A one-dimensional cluster A₂B₂C with contact forces

The real line holds two bosons A of mass 5, two bosons B of mass 1 and one particle C of mass 1. H = Σpᵢ²/2mᵢ + Σgᵢⱼδ(xᵢ − xⱼ) over ten pairs (ħ = 1), where g(AA) = −1, g(AB) = −1, g(AC) = −1, g(BB) = 2 and g(BC) = −2. Is A₂B₂C stable, and where is the bottom E of its spectrum?

Decimal bounds, including those on the margin of stability, are rounded outwards (lower ones down, upper ones up). Percentages come from the printed bounds.

A pair of reduced mass μ has the cusp exp(−κ|x|), with κ = −μg: κ(AA) = 1 × 5/2 = 5/2, κ(AB) = 1 × 5/6 = 5/6, κ(AC) = 1 × 5/6 = 5/6, κ(BB) = −2 × 1/2 = −1 and κ(BC) = 2 × 1/2 = 1. So A₂ is bound at −½ × 5/2 × 1 = −5/4, AB is bound at −½ × 5/6 × 1 = −5/12, AC is bound at −½ × 5/6 × 1 = −5/12 and BC is bound at −½ × 1 × 2 = −1.

Hall–Post: the internal kinetic energy is the sum of the pairs' relative ones with weights (mᵢ + mⱼ)/13, and each weight divides that pair's energy. Dropping the BB repulsion leaves E ≥ −(5/4)/(10/13) − 4 × (5/12)/(6/13) − 2 × (5/12)/(6/13) − 2 × 1/(2/13) = −481/24 ≥ −20.0417.

Barta: E is at least the least Hψ/ψ of any positive ψ. The product ψ of the ten cusps cancels every δ, and decays in each gap at the rate a = Σκ of the pairs spanning it. With vᵢ = −∂ᵢ ln ψ/mᵢ, the 16 orderings up to reflection have
ordering | a | v | Hψ/ψ = −Σ½mv² | probability, rounded to sum to 1
AABBC | 5, 5, 10/3, 11/3 | −1, 0, 5/3, −1/3, 11/3 | −32/3 | 0.0372
AABCB | 5, 5, 10/3, 5/3 | −1, 0, 5/3, 5/3, 5/3 | −20/3 | 0.0817
AACBB | 5, 5, 16/3, 5/3 | −1, 0, −1/3, 11/3, 5/3 | −32/3 | 0.0511
ABABC | 5, 5, 10/3, 11/3 | −1, 0, 1/3, −1/3, 11/3 | −86/9 | 0.0372
ABACB | 5, 5, 10/3, 5/3 | −1, 0, 1/3, 5/3, 5/3 | −50/9 | 0.0817
ABBAC | 5, 5, 7, 11/3 | −1, 0, −2, 2/3, 11/3 | −37/3 | 0.0177
ABBCA | 5, 5, 7, 5 | −1, 0, −2, 2, 1 | −9 | 0.0130
ABCAB | 5, 5, 5, 5/3 | −1, 0, 0, 2/3, 5/3 | −5 | 0.0545
ABCBA | 5, 5, 5, 5 | −1, 0, 0, 0, 1 | −5 | 0.0091
ACABB | 5, 7, 16/3, 5/3 | −1, −2, 1/3, 11/3, 5/3 | −116/9 | 0.0365
ACBAB | 5, 7, 5, 5/3 | −1, −2, 2, 2/3, 5/3 | −9 | 0.0389
BAABC | 5/3, 5, 10/3, 11/3 | −5/3, −2/3, 1/3, −1/3, 11/3 | −86/9 | 0.1115
BAACB | 5/3, 5, 10/3, 5/3 | −5/3, −2/3, 1/3, 5/3, 5/3 | −50/9 | 0.2453
BABAC | 5/3, 5, 7, 11/3 | −5/3, −2/3, −2, 2/3, 11/3 | −37/3 | 0.0531
BACAB | 5/3, 5, 5, 5/3 | −5/3, −2/3, 0, 2/3, 5/3 | −5 | 0.0817
BBAAC | 5/3, 16/3, 7, 11/3 | −5/3, −11/3, −1/3, 2/3, 11/3 | −146/9 | 0.0498
The least value, in BBAAC, proves E ≥ −146/9 ≥ −16.2223. The probabilities go as 1/Πa, halved for ABCBA and BACAB with no separate mirror image, and averaging with their unrounded values gives E ≤ −8.0684.

The v need not be a gradient. Squaring ∂ᵢ + mᵢvᵢ proves E ≥ −max Σ½mv² whenever the separation speeds of two neighbours, before and after their exchange, add up to at least −2g: 2 for AA, 2 for AB, 2 for AC, −4 for BB and 4 for BC. The optimum rounds to this, with v reversed and negated in mirror images.
ordering | v | Σ½mv²
AABBC | −0.94, 0.06, 1.58, −0.42, 3.22 | 8.7386
AABCB | −1.06, −0.06, 0.9, 2.15, 2.51 | 8.6843
AACBB | −1, 0, 0.51, 3.26, 1.26 | 8.73765
ABABC | −1.02, −0.12, 0.36, 0.05, 3.4 | 8.71345
ABACB | −1.14, −0.65, 0.39, 1.86, 2.51 | 8.72035
ABBAC | −0.91, 0.29, −1.71, 0.6, 2.91 | 8.7084
ABBCA | −1.02, 0.02, −1.98, 1.43, 1.12 | 8.71985
ABCAB | −1.25, −0.83, 0.37, 0.9, 2.2 | 8.76415
ABCBA | −1.29, −0.59, 0, 0.59, 1.29 | 8.6686
ACABB | −1.04, −1.04, 0.45, 2.99, 0.99 | 8.71115
ACBAB | −1.17, −1.43, 1.37, 0.83, 1.79 | 8.70745
BAABC | −1.8, −0.7, 0.3, 0.52, 3.32 | 8.7164
BAACB | −2.21, −0.7, 0.3, 1.51, 2.71 | 8.70415
BABAC | −1.55, −0.75, −1.1, 0.68, 2.94 | 8.6903
BACAB | −2.37, −0.79, 0, 0.79, 2.37 | 8.7374
BBAAC | −0.76, −2.76, −0.41, 0.59, 2.59 | 8.74215
In BAACB, for instance, BA has 1.51 + 0.49 = 2 with ABACB, AA has 2 × 1 = 2, AC has 1.21 + 0.79 = 2 with BACAB and CB has 1.2 + 2.8 = 4 with BAABC. Hence E ≥ −8.76415.

For an upper bound, let the rate in a gap depend freely on the two groups that it separates: a = 5.3 for A–AB₂C, 2 for B–A₂BC, 3.3 for C–A₂B₂, 5.1 for A₂–B₂C, 5.5 for AB–ABC, 6.8 for AC–AB₂, 4.9 for B₂–A₂C and 3.7 for BC–A₂B.
ordering | probability, rounded to sum to 1 | v | Σ½mv² | contacts Σga
AABBC | 0.0479 | −1.06, 0.04, 1.4, 0.4, 3.3 | 9.318 | −5.3 − 5.1 + 7.4 − 6.6 = −9.6
AABCB | 0.0790 | −1.06, 0.04, 1.4, 1.7, 2 | 7.238 | −5.3 − 5.1 − 7.4 − 4 = −21.8
AACBB | 0.0597 | −1.06, 0.04, 0.2, 2.9, 2 | 9.038 | −5.3 − 5.1 − 9.8 + 4 = −16.2
ABABC | 0.0444 | −1.06, −0.2, 0.36, 0.4, 3.3 | 8.678 | −5.3 − 5.5 − 3.7 − 6.6 = −21.1
ABACB | 0.0733 | −1.06, −0.2, 0.36, 1.7, 2 | 6.598 | −5.3 − 5.5 − 3.7 − 4 = −18.5
ABBAC | 0.0242 | −1.06, −0.2, −1.3, 0.7, 3.3 | 10.34 | −5.3 + 11 − 6.8 − 3.3 = −4.4
ABBCA | 0.0151 | −1.06, −0.2, −1.3, 1.5, 1.06 | 7.608 | −5.3 + 11 − 13.6 − 5.3 = −13.2
ABCAB | 0.0493 | −1.06, −0.2, 0, 0.7, 2 | 6.054 | −5.3 − 11 − 5.5 − 2 = −23.8
ABCBA | 0.0093 | −1.06, −0.2, 0, 0.2, 1.06 | 5.658 | −5.3 − 11 − 11 − 5.3 = −32.6
ACABB | 0.0448 | −1.06, −1.5, 0.38, 2.9, 2 | 10.50 | −5.3 − 6.8 − 4.9 + 4 = −13
ACBAB | 0.0399 | −1.06, −1.5, 1.3, 0.7, 2 | 8.004 | −5.3 − 13.6 − 5.5 − 2 = −26.4
BAABC | 0.1177 | −2, −0.7, 0.36, 0.4, 3.3 | 9.074 | −2 − 5.5 − 3.7 − 6.6 = −17.8
BAACB | 0.1942 | −2, −0.7, 0.36, 1.7, 2 | 6.994 | −2 − 5.5 − 3.7 − 4 = −15.2
BABAC | 0.0640 | −2, −0.7, −1.3, 0.7, 3.3 | 10.74 | −2 − 5.5 − 6.8 − 3.3 = −17.6
BACAB | 0.0653 | −2, −0.7, 0, 0.7, 2 | 6.450 | −2 − 5.5 − 5.5 − 2 = −15
BBAAC | 0.0719 | −2, −2.9, −0.38, 0.7, 3.3 | 13.24 | 4 − 4.9 − 6.8 − 3.3 = −11
The unrounded entries give E ≤ −8.3857, and sums of 3, 8 and 24 such functions, with identical particles told apart and then symmetrized, give −8.4291, −8.4909 and −8.5051 (3.1 s).

Against E ≤ −8.5051, relative gaps are 136% for Hall–Post, 91% for Barta and 2.5% for the unrounded v, whose bound is −8.7179 (0.11 s). Dropping the BB repulsion lowers that to −10.435. Uncertified, the optimum's multipliers (and the trial state) give probability 0.154 (0.175) to BAACB, 0.126 (0.124) to BAABC and 0.114 (0.087) to BBAAC, the trial state's three likeliest orderings, while ⟨δ⟩ is 3.15 (3.20) for AA, 1.48 (1.50) for AB, 1.87 (1.82) for AC, 0.56 (0.69) for BB and 1.43 (1.38) for BC.

The same bound on the fragments gives thresholds of at least −6.4044 for B + A₂BC, at least −3.7241 for A + AB₂C, at least −3.6724 for BC + A₂B, at least −3.2645 for C + A₂B₂, at least −3.0278 for A₂ + B₂C, at least −2.8791 for AB + ABC, at least −2.6724 for B₂ + A₂C and at least −1.0323 for AC + AB₂. So A₂B₂C is stable, by at least 2.1007, or about 25% of |E|.